Moment hierarchy for the spin-1/2 Heisenberg model on a modulated diamond lattice, J = (0.4, 1)

Spins 1/2 sit on an infinite diamond lattice with a periodic pattern of couplings. Its 3D cell has eight sites (A1, A2, B1 to B4, C1, C2), and B4(0,0,−1) is B4 shifted by (0,0,−1) cells. Each cell's 16 bonds form two symmetry classes:
class 1, J₁ = 0.4: A1–B1, A1–B2, A1–B3, A1–B4(0,0,−1), A2–B1, A2–B2(−1,0,0), A2–B3(0,−1,1), A2–B4 (making a connected net)
class 2, J₂ = 1: B1–C1(0,−1,0), B1–C2, B2–C1, B2–C2(1,1,0), B3–C1(−1,0,−1), B3–C2(0,1,0), B4–C1, B4–C2(1,0,1) (making a connected net)
H = Σ J Sᵢ·Sⱼ counts each bond once, with ħ = 1. Bound the ground-state energy per site, e.

Bounds and proved ranges are rounded outwards (lower ends down, upper ends up), and a tiny safety margin can shift even round values. Gaps and percentages come from the printed numbers.

Let c₁, c₂ be the means of ⟨S·S⟩ over each class. Then e = 0.4 c₁ + c₂. Squares give a first bound. Their four-spin terms cancel by S×S = iS, and an unbonded pair is given its extreme S·S.
Let S be B1's spin, and L₁ the sum over A1, A2 and L₂ the sum over C1(0,−1,0), C2. For U = −3S − 0.5 L₁ − 0.5 L₂ + iS×(L₁ + L₂) and V = 1.5 + S·(L₁ + L₂),
  0 ≤ U†·U + V² = 9 + 10S·L₁ + 10S·L₂ + L₁² + 2L₁·L₂ + L₂².
On average S·L₁ = 2c₁, S·L₂ = 2c₂, L₁² ≤ 2, L₁·L₂ ≤ 1 and L₂² ≤ 2, so 20c₁ + 20c₂ ≥ −15.
Let S be C1's spin, and L₂ the sum over B1(0,1,0), B2, B3(1,0,1), B4. For U = −3S − 0.5 L₂ + iS×L₂ and V = 1.5 + S·L₂,
  0 ≤ U†·U + V² = 9 + 10S·L₂ + L₂².
On average S·L₂ = 4c₂ and L₂² ≤ 6, so 40c₂ ≥ −15.
Multiplying by 0.02 and 0.015 and adding gives e ≥ −0.5250.

Any state bounds e from above. These repeat a unit along the given cell vectors, perhaps with commuting or disjoint gates on top, so that interval arithmetic can evaluate them on the infinite lattice.
optimized unit | repeated by | e ≤
eight unentangled spins | (1,0,0) (0,1,0) (0,0,1) | −0.35 + 10⁻⁶
eight spins with 16 commuting gates exp(−iθSᶻSᶻ), one a bond, in local axes | (1,0,0) (0,1,0) (0,0,1) | −0.4533
one 16-site cluster | (1,0,1) (1,−1,0) (0,1,−1) | −0.4279
one 16-site cluster joined by four 4-site gates | (1,0,1) (1,−1,0) (0,1,−1) | −0.4581

The matrix ⟨P†Q⟩ over any list of operators is positive semidefinite in every state. A ground state averaged over symmetries keeps its energy, so entries can be equated under translations and 8 point operations, and many vanish or coincide by spin symmetries and time reversal. Optimizing over the remaining entries, or moments, is a semidefinite program, whose dual certificate is verified in interval arithmetic. Lists are centred on A1, B1 and C1, with 1 included, and reach is the sum of an operator's sites' distances from the centre, in bonds. For example, with A1, B1, B2 as sites 0 to 2, the matrix's real part, summed over components, includes
P \ Q | S₀ | S₁ | S₂ | iS₀×S₁ | iS₀×S₂
S₀ | 3/4 | c₁ | c₁ | −c₁ | −c₁
S₁ | c₁ | 3/4 | ⟨S₁·S₂⟩ | c₁ | 0
S₂ | c₁ | ⟨S₁·S₂⟩ | 3/4 | 0 | c₁
iS₀×S₁ | −c₁ | c₁ | 0 | 3/8 − (1/2)c₁ | (1/2)⟨S₁·S₂⟩
iS₀×S₂ | −c₁ | 0 | c₁ | (1/2)⟨S₁·S₂⟩ | 3/8 − (1/2)c₁

rung | operators added (how many at each centre) | moments | e ≥ | relative gap to −0.4581 | uncertified c₁, c₂ | seconds
1 | Sᵢ to reach 1 (5+5+5) | 10 | −1.0501 | 129% | −0.75, −0.75 | <0.1
2 | Sᵢ to reach 3 (41+41+41) | 132 | −1.0501 | 129% | −0.75, −0.75 | <0.1
3 | Sᵢ·Sⱼ on bonds to reach 3 (16+16+16) | 204 | −0.7001 | 53% | −0.50, −0.50 | <0.1
4 | Sᵢ×Sⱼ on bonds to reach 3 (16+16+16) | 348 | −0.4990 | 8.9% | −0.33, −0.37 | 0.2
5 | rank-2 SᵢSⱼ on bonds to reach 3 (16+16+16) | 348 | −0.4990 | 8.9% | −0.33, −0.37 | 0.2
6 | products of spins two steps apart to reach 2 (54+54+54) | 871 | −0.4885 | 6.6% | −0.33, −0.36 | 0.6
7 | three-spin products to reach 2 (24+24+24) | 1015 | −0.4871 | 6.3% | −0.33, −0.36 | 1
8 | Sᵢ to reach 4 (83+83+83); Sᵢ·Sⱼ on bonds to reach 5 (52+52+52); Sᵢ×Sⱼ on bonds to reach 5 (52+52+52); rank-2 SᵢSⱼ on bonds to reach 5 (52+52+52); three-spin products to reach 3 (72+72+72) | 4406 | −0.4819 | 5.2% | −0.32, −0.35 | 33
Rank 2 is the symmetric traceless part of the tensor product, and pairs two steps apart get all three products. Three-spin products live on connected triples, as Sᵢ(Sⱼ·Sₖ) and Sᵢ·(Sⱼ×Sₖ). The levels of a three-arm star require 2c₁ + c₂ ≥ −1.25, but rungs 1, 2 and 3 have −2.25, −2.25 and −1.50. Rung 4 has −1.03.

Starting from rung 7's −0.4871, each group of operators is either dropped or extended by one shell, and the extensions' gains were used to choose rung 8:
operators | e ≥ if dropped | next reach (how many) | moments | e ≥ if extended
Sᵢ | −0.5028 | 4 (83+83+83) | 1928 | −0.4862
Sᵢ·Sⱼ on bonds | −0.4874 | 5 (52+52+52) | 1565 | −0.4870
Sᵢ×Sⱼ on bonds | −0.4976 | 5 (52+52+52) | 2115 | −0.4851
rank-2 SᵢSⱼ on bonds | −0.4871 | 5 (52+52+52) | 2665 | −0.4871
products of spins two steps apart | −0.4945 | not run | – | –
three-spin products | −0.4885 | 3 (72+72+72) | 1503 | −0.4853
Dropping Sᵢ costs most, 0.0157 or 54% of that rung's gap. Of the extensions that were run, that of Sᵢ×Sⱼ on bonds gains most, 0.002 or 6.9% of that rung's gap. Adding Sᵢ·Sⱼ on bonds gained 0.35 at first, but only 0.0003 of that is lost by dropping them now.

Rung 8 raises the −0.5250 worked out above to −0.4819, with a separate certificate that isn't printed. So −0.4819 ≤ e ≤ −0.4581, which is 0.1081 to 0.1319 below the unentangled state's −0.35. Quantum Monte Carlo on 1152 sites at temperature 1/40 gives an uncertified −0.4654 ± 0.0001, 69% of the way from the lower bound to the upper. Minimizing and maximizing a mean under rung 7 and e ≤ −0.4581 bounds it too.
symmetry-averaged mean | rung 8, uncertified | best trial state | proved range
c₁ | −0.322 | −0.285 | −0.361 to −0.228
c₂ | −0.353 | −0.344 | −0.367 to −0.314
S·S on A1–A2 (2 steps) | 0.218 | not run | ≥ −0.104
S·S on A1–C1 (2 steps) | 0.194 | not run | 0.048 to 0.245
S·S on A1–B4 (3 steps) | −0.217 | not run | −0.394 to 0.087
S·S on A1–B1(1,0,0) (3 steps) | −0.217 | not run | −0.412 to 0.069
S·S on A1–A1(1,0,0) (4 steps) | 0.230 | not run | not run

At other values of the spin S, rung 7 and a state with commuting gates, its repeating unit and angles chosen afresh for each row, give these bounds, beside the rung's uncertified means, all divided by S²:
S | e/S² ≥ | e/S² ≤ | relative gap | c₁ | c₂ | S·S on A1–A2
1 | −1.6596 | −1.5953 | 4.0% | −1.14 | −1.20 | 0.95
3/2 | −1.5694 | −1.5276 | 2.7% | −1.09 | −1.13 | 0.97
2 | −1.5256 | −1.4947 | 2.1% | −1.07 | −1.10 | 0.97
5/2 | −1.4998 | −1.4753 | 1.7% | −1.05 | −1.08 | 0.98
3 | −1.4828 | −1.4625 | 1.4% | −1.05 | −1.06 | 0.98